Boundary terms in a cluster bound for the Kondo lattice model on the trimerized chain at n = 1

Spin-½ electrons move on an infinite one-dimensional lattice with sites A, B and C in each cell. Each site i also has a localized spin ½, labelled i′. Each cell's bonds, with the far end's cell offset in brackets, are of two types:
  α (in trimers): A–B, B–C, with t = 1
  β (between trimers): C–A(1), with t = 0.8
Each site has two bonds.

  H = −Σ_bonds t T_ij + Σ_sites J_K S_i·S_i′,

with T_ij = Σ_σ (c†_iσ c_jσ + h.c.) and S_i the spin at i. Here J_K = 0.5. There is n = 1 electron per site, and e is the ground-state energy per site.

Take the cluster A0 B0 C0 A1, with sites numbered 1 to 4 in that order. Sites are named by position, so B1 is site B of cell 1. Which equalities between the means of equivalent operators raise its lower bound on e most, starting from equal weights?

Bounds are rounded outwards (lower ones down, upper ones up). Gaps and percentages come from the printed numbers.

Averaging a ground state over the lattice's symmetries keeps its energy and gives equivalent terms equal means. The equivalent sites are A ~ C. So if a cluster operator h has the same total coefficient, for each type of term, as one cell of H, then 3e = ⟨h⟩, which is at least the lowest level λ of h over all sectors of particle number and Sᶻ. Particle–hole symmetry makes a chemical potential unnecessary. A cluster's means refer to the lowest state of h, or to a mixture if there are several. The cluster has the bonds α 12 23, β 34. Equal weights give
  h = −(T_12 + T_23) − 0.8 T_34 + (1/3)(S_1·S_1′ + S_3·S_3′ + S_4·S_4′) + 0.5 S_2·S_2′,
and e ≥ −1.3952. The largest sector has 346 states. Some of the means that should agree are (uncertified)
  S_1·S_1′ −0.119, S_3·S_3′ −0.083, S_4·S_4′ −0.126;
  T_12 1.704, T_23 0.972.

Upper bounds come from trial states. Uncorrelated sites, filled at random so as to minimize just the on-site terms, have energy −0.375. A Fermi sea among frozen local spins (hardly any net spin) gives e ≤ −1.2038. Matrix-product states of bond dimension 16, 40 and 100 give e ≤ −1.2138, −1.2197 and −1.2204. A gap is the distance from a lower bound to −1.2204, relative to the energy −0.375 + 1.2204 = 0.8454 gained over the uncorrelated sites.

If operators F and G are equivalent in the lattice, a multiple of F − G may be added to h, and the best one forces ⟨F⟩ = ⟨G⟩. We write q_i = n_i − 1, Y_ij = Σ_σ (c†_iσ c_jσ + h.c.)(n_i,−σ − n_j,−σ)² and S_ij = ½ c†_i σ c_j + h.c. (σ being the Pauli matrices). For the five types of operator whose means disagree most, among simple ones on up to three orbitals, imposing just the most violated relation gives
  Y_12 − Y_23, with mean 0.896: e ≥ −1.3530;
  T_12 − T_23, with mean 0.732: e ≥ −1.3554;
  S_2′·S_3′ − S_1′·S_2′, with mean 0.403: e ≥ −1.3943;
  q_3² T_12 − q_1² T_23, with mean 0.373: e ≥ −1.3748;
  q_2 q_3 − q_1 q_2, with mean 0.247: e ≥ −1.3650.
Each step below makes such trials and keeps the best, reoptimizing all coefficients. An arrow is a translation, and ~ another symmetry.
step | F | G | their sites | ⟨F⟩, ⟨G⟩ before | both after | lower bound | its rise as a share of the starting gap
1 | Y_12 | Y_23 | A0 B0 ~ B0 C0 | 1.505, 0.609 | 1.038 | −1.3530 | 24%
2 | S_3·S_3′ | S_1·S_1′ | C0 ~ A0 | −0.061, −0.242 | −0.095 | −1.3434 | 5.5%
3 | S_1·S_1′ | S_4·S_4′ | A0 → A1 | −0.095, −0.186 | −0.089 | −1.3398 | 2.1%
4 | S_3′·S_4 | S_3·S_4′ | C0 A1 ~ C0 A1 | 0.072, 0.040 | 0.052 | −1.3391 | 0.4%
5 | S_1′·S_13 | S_3′·S_13 | A0 C0 ~ C0 A0 | 0.024, −0.002 | 0.011 | −1.3389 | 0.1%
6 | T_12 | T_23 | A0 B0 ~ B0 C0 | 1.398, 1.386 | 1.393 | −1.3382 | 0.4%
7 | S_2′·S_3′ | S_1′·S_2′ | B0 C0 ~ A0 B0 | −0.431, −0.544 | −0.490 | −1.3381 | 0.1%
8 | S_1·S_2′ | S_2′·S_3 | A0 B0 ~ B0 C0 | 0.053, 0.049 | 0.051 | −1.3381 | 0%

At step 2 the largest mismatch, 0.242 between S_1′·S_2′ and S_2′·S_3′, would have gained 0.0004, against 0.0096 for the one kept. Steps 1, 4, 5, 7 and 8 bring in operators that h did not contain. Rounded to three decimals, the final certificate adds to h
  0.007(Y_12 − Y_23) + 0.454(S_3·S_3′ − S_1·S_1′) + 0.231(S_1·S_1′ − S_4·S_4′) + 0.21(S_3′·S_4 − S_3·S_4′) + 0.037(S_1′·S_13 − S_3′·S_13) + 0.392(T_12 − T_23) + 0.004(S_2′·S_3′ − S_1′·S_2′) + 0.031(S_1·S_2′ − S_2′·S_3).
With 0, 1, 2, … electrons the lowest levels are about −0.003, −2.04, −3.47, −3.83, −4.014, −3.83, −3.47, −2.04, −0.003. The proved minimum gives e ≥ −4.0141/3 ≥ −1.3381.

Optimizing the weights of H's terms imposes 3 relations and gives −1.3394. Whole families (on any orbitals, primed or not), with P_ij = c†_i↑ c†_i↓ c_j↓ c_j↑ + h.c. and X_ij = Σ_σ (c†_iσ c_jσ + h.c.)(n_i,−σ − ½), add to that:
family | more relations | lower bound | share of that gap closed
+ S_i·S_j | 6 | −1.3380 | 1.2%
+ q_k² S_i·S_j | 17 | −1.3381 | 1.1%
+ Y_ij | 1 | −1.3393 | 0.1%
+ the families on up to two orbitals together | 13 | −1.3380 | 1.2%
+ the families on up to three orbitals together | 32 | −1.3380 | 1.2%
The single families' largest mismatches at the optimized weights are S_1′·S_2′ −0.405 against S_2′·S_3′ −0.554; q_1² S_1′·S_2′ −0.196 against q_3² S_2′·S_3′ −0.274; Y_12 1.057 against Y_23 1.052.
The families q_i², S_k·S_ij, q_k² T_ij, q_i² q_j², q_i q_j, P_ij and X_ij, with eight relations in all, gain next to nothing alone and have no row. The last row took 0.4 s from a warm start, and the eight chosen relations reach 99.8% of its gain over their starting point.

The gap 0.1176 of the best bound splits among the terms of H by the difference of their uncertified means:
term | coefficient per site | mean in the bound | in the best trial state | part of the gap
S_i·S_i′ on A and C | 1/3 | −0.082 | −0.140 | −0.019
S_i·S_i′ on B | 1/6 | −0.074 | −0.099 | −0.004
T_ij on α bonds | −2/3 | 1.392 | 1.288 | 0.069
T_ij on β bonds | −4/15 | 1.389 | 1.120 | 0.072

Result: −1.3380 ≤ e ≤ −1.2204, a gap of 14%. The lower bound comes from adding the family S_i·S_j, by a separate certificate that is not shown. The best mean-field energy found, −1.2038, is too high by 0.0166 to 0.1342.